Bounds on the spin states of a tetrahedron of two-orbital ions with 12 electrons

The cluster has eight orbitals and 12 electrons, with model parameters in eV:
- ions A, B, C and D: orbitals a and b at ε = 0; U = 1.5, J = 0.3
Each atom has Σ εᵢnᵢ + U Σ nᵢ↑nᵢ↓, plus Kanamori's (U − 5J/2)nᵢnⱼ − 2J Sᵢ·Sⱼ + J(c†ᵢ↑c†ᵢ↓cⱼ↓cⱼ↑ + h.c.) for each pair of its orbitals. The hopping −t Σσ (c†ᵢσ cⱼσ + h.c.) has t = 0.8 for A(a)–B(a), B(a)–C(a), C(a)–D(a), A(a)–D(a), A(a)–C(a) and B(a)–D(a).

E(S) is this finite model's lowest energy with total spin S, measured from 12 eV, the rounded minimum without hopping. Which spin is lowest, and how much of the Hilbert space does a proof need?

Bounds are rounded outwards (lower ones down, upper ones up, after a tiny safety margin that can shift even round values). Unless stated otherwise, differences and percentages come from the printed numbers.

Write n(s) for an atom with n electrons and spin s. The atomic multiplets used below are
- A, B, C and D: 0(0) at 0; 1(1/2) at 0; 2(1) at 0.6; 2(0) at 1.2 and 1.8; 3(1/2) at 3; 4(0) at 6

Sort the states of spin S into classes by the multiplet on each atom, merging classes that differ by a symmetry of the bond pattern. If a state's parts have lengths xₖ, then ⟨H⟩ ≥ Σ fₖxₖ² − 2Σ τₖₗxₖxₗ, where fₖ is class k's atomic energy and τₖₗ, for l < k, is the norm of the hopping between two classes. So this comparison matrix's lowest eigenvalue bounds E(S) from below. H also conserves the parity of the electron count in each of {A(a), B(a), C(a), D(a)}, A(b), B(b), C(b) and D(b), so each parity sector can have its own matrix, and E(S) is at least the least of their bounds. Numerically a lowest state lies in (even, even, even, even, even) for S = 0 and 1 and (odd, even, even, even, odd) for S = 2. There the matrix has eight classes for S = 0, four classes for S = 1 and two classes for S = 2. Hopping within a class lowers f by the amount shown.

class | A B C D | f | τ to earlier rows, S = 0 | τ to earlier rows, S = 1 | τ to earlier rows, S = 2 | x² at the bound, S = 0 | true weight
1 | 3(1/2) 3(1/2) 3(1/2) 3(1/2) | 0 | – | – | – | 0.202 | 0.561
2 | 4(0) 3(1/2) 3(1/2) 2(1) | 0.6 | no such state | no such state | 1.39 to 1, 1.60 within | – | –
3 | 4(0) 3(1/2) 3(1/2) 2(0) | 1.2 | 1.96 to 1, 1.51 within | 1.60 to 1, 1.91 within | no such state | 0.331 | 0.248
4 | 4(0) 3(1/2) 3(1/2) 2(0) | 1.8 | 1.96 to 1, 0.800 to 3, 1.51 within | 1.60 to 1, 0.800 to 3, 1.91 within | no such state | 0.244 | 0.153
5 | 4(0) 4(0) 2(0) 2(0) | 2.4 | 2.26 to 3 | no such state | no such state | 0.046 | 0.014
6 | 4(0) 4(0) 2(0) 2(0) | 3 | 1.60 to 3, 1.60 to 4 | no such state | no such state | 0.070 | 0.018
7 | 4(0) 4(0) 3(1/2) 1(1/2) | 3 | 1.13 to 3, 1.13 to 4, 0.800 to 5, 1.13 to 6, 0.800 within | 0.980 to 3, 0.980 to 4, 0.800 within | no such state | 0.078 | 0.00003
8 | 4(0) 4(0) 2(0) 2(0) | 3.6 | 2.26 to 4, 0.800 to 7 | no such state | no such state | 0.026 | 0.006
9 | 4(0) 4(0) 4(0) 0(0) | 6 | 1.96 to 7 | no such state | no such state | 0.003 | <10⁻⁵

With their entries unrounded, the matrices' lowest eigenvalues are at least −4.661, −3.194 and −1.974. Next, keep all states below a cut in f. Alone they give an upper bound. Keeping their coupling to the rest, whose own block is replaced by floors from its comparison matrix, gives a lower bound. For S = 0 the cuts keep 80, 254 and 332 of 336 states. The last row is a verified diagonalization, and the others took 0.9 s in all.

method | E(0) | E(1) | E(2)
classes by charge alone | ≥ −5.489 | ≥ −4.752 | ≥ −2.638
classes by multiplet | ≥ −5.979 | ≥ −5.669 | ≥ −2.638
classes by multiplet and parity | ≥ −4.669 | ≥ −4.802 | ≥ −2.638
cut at 1 eV | [−4.669, −1.154] | [−3.392, −1.443] | [−1.974, −1.973]
cut at 3 eV | [−2.429, −2.199] | [−2.229, −2.228] | [−1.974, −1.973]
cut at 6 eV | [−2.326, −2.325] | [−2.229, −2.228] | [−1.974, −1.973]
all states | [−2.3254, −2.3253] | [−2.2286, −2.2285] | [−1.9731, −1.9730]

For S = 0 the multiplet bound in the sector shown misses the last row's upper end by 2.3357 eV, or 100% of |E(0)|, which measures the gain from hopping. Making the true state's couplings between classes all negative accounts for 19% of the unrounded slack; that part is interference around loops of classes. Finer classes needn't help: for S = 0 and 1, splitting the charge classes by multiplet lowers the bound. The ground state is a singlet, and the triplet is 96.7 to 96.9 meV higher. Given its upper bound, the rows down to the cut at 3 eV already exclude the other spins shown. Comparing the bounds by multiplet and parity with each other would wrongly favour S = 1.

With every hopping scaled, the bound by multiplet and parity and a numerical eigenvector give these brackets.

factor | E(0) | E(1) | E(2) | width/|E(0)|
0.25 | [−0.544, −0.286] | [−0.597, −0.249] | [−0.355, −0.260] | 90%
0.5 | [−1.804, −0.885] | [−1.905, −0.779] | [−1.076, −0.799] | 104%
1.5 | [−7.778, −3.855] | [−7.774, −3.777] | [−4.226, −3.164] | 102%
2 | [−10.930, −5.416] | [−10.767, −5.351] | [−5.819, −4.361] | 102%